Barta's bound for the Heisenberg model on a 20-site fragment of the square lattice

For 20 spins 1/2, H = Σ Sᵢ·Sⱼ over 28 bonds: the path 5–6–…–10, the path 11–12–…–16, 1–2, 1–3, 2–4, 3–4, 3–7, 4–8, 5–11, 6–12, 7–13, 8–14, 9–15, 10–16, 13–17, 14–18, 17–18, 17–19, 18–20, 19–20. Bound the lowest energy E with total Sᶻ = 0, and the step from E to the lowest energy with Sᶻ = 1.

Bounds are rounded outwards (lower ones down, upper ones up) unless marked “about”. Errors and the step's range come from the printed bounds.

Rotating the sublattice {1,4,5,7,9,12,14,16,17,20} by π about z (Marshall) makes every exchange element −1/2, so E ≥ min Hψ/ψ for any ψ > 0 on the 184,756 configurations with 10 spins down. By Lieb–Mattis the ground state has spin (10 − 10)/2 = 0, so E is its energy. If a counts antiparallel bonds, ψ = 1 has Hψ/ψ = 7 − a. As a is at most 28 and averages 28×2×10×10/(20×19) = 280/19, −21 ≤ E ≤ −7.736.

Take ψ = tᵃ with t = 1.27. Exchanging an antiparallel bond's spins adds −½t^(the change in a) to the diagonal energy. The worst configuration at 12 of the 23 values of a:
a | configurations | down spins of the worst | Hψ/ψ
28 | 2 | {2,3,6,8,10,11,13,15,18,19} | −7 − ½(4t⁻² + 8t⁻³ + 4t⁻⁴ + 8t⁻⁵ + 4t⁻⁶) ≥ −12.649
25 | 16 | {2,3,6,8,10,11,13,15,17,18} | −5.5 − ½(t³ + t + 3t⁻² + 8t⁻³ + 5t⁻⁴ + 5t⁻⁵ + 2t⁻⁶) ≥ −11.998
23 | 272 | {2,3,6,8,10,11,13,14,15,19} | −4.5 − ½(t⁵ + 1 + 3t⁻¹ + 4t⁻² + 8t⁻³ + 4t⁻⁴ + 2t⁻⁵) ≥ −12.098
21 | 1616 | {2,3,5,8,10,12,13,14,15,19} | −3.5 − ½(t⁵ + t + 3 + 4t⁻¹ + 5t⁻² + 6t⁻³ + t⁻⁴) ≥ −12.069
19 | 6640 | {1,4,5,8,10,12,13,14,15,19} | −2.5 − ½(t⁵ + 2t² + t + 3 + 7t⁻¹ + 4t⁻² + t⁻³) ≥ −12.140
17 | 18,880 | {2,3,5,10,12,13,14,15,17,18} | −1.5 − ½(t⁶ + t⁴ + 2t³ + 2 + 6t⁻¹ + 4t⁻² + t⁻³) ≥ −11.794
15 | 29,200 | {1,3,5,10,12,13,14,15,17,18} | −0.5 − ½(t⁶ + t⁴ + 2t³ + 2t² + t + 2 + 4t⁻¹ + 2t⁻²) ≥ −11.390
13 | 23,728 | {1,3,10…15,17,18} | 0.5 − ½(t⁶ + 2t⁴ + 2t³ + 3t² + t + 1 + 2t⁻¹ + t⁻²) ≥ −10.900
11 | 9408 | {1,3,11…18} | 1.5 − ½(t⁶ + 3t⁴ + 2t³ + 4t² + t) ≥ −10.410
9 | 2224 | {1,3,6,7,8,9,12,13,14,15} | 2.5 − ½(2t⁵ + 5t³ + 2t²) ≥ −7.538
7 | 240 | {3…12} | 3.5 − ½(t⁶ + 2t⁴ + 3t³ + t²) ≥ −5.079
4 | 8 | {1…8,11,12} | 5 − ½(2t⁴ + 2t³) ≥ 0.350
The other values of a give at least −12.616, so E ≥ −12.649.

For comparison, H is the sum of the stars of 2, 3 and 4 bonds around {1,4,5,7,9,12,14,16,17,20}, with the minima −(2 + 2)/4, −(3 + 2)/4 and −(4 + 2)/4, so E ≥ −4×1 − 4×1.25 − 2×1.5 = −12.

The eigenvector certifies −11.13212 ≤ E ≤ −11.13211. Barta's and Rayleigh's bounds, each optimized, with parameters counted after symmetry and errors relative to that upper end:
  tᵃ (1 parameter, 0.3 s): −12.617 (13%) and −10.310 (7.4%)
  a factor per bond (5 parameters, 0.5 s): −11.943 (7.3%) and −10.532 (5.4%)
  + pairs at distance 2 (11 parameters, 0.6 s): −11.758 (5.6%) and −11.019 (1.0%)
  + all pairs (27 parameters, 2 s): −11.524 (3.5%) and −11.108 (0.22%)
Rayleigh's best t is about 1.453, and at its unrounded value Barta's bound is about −20.1.

With 9 spins down, such functions give [−11.09, −10.56]. So by them alone the singlet–triplet gap lies between −11.09 + 11.108 = 0.018 and −10.56 + 11.524 = 0.964. That sector's eigenvector certifies [−10.60162, −10.60161], and the two eigenvectors narrow the difference to [0.53049, 0.53051].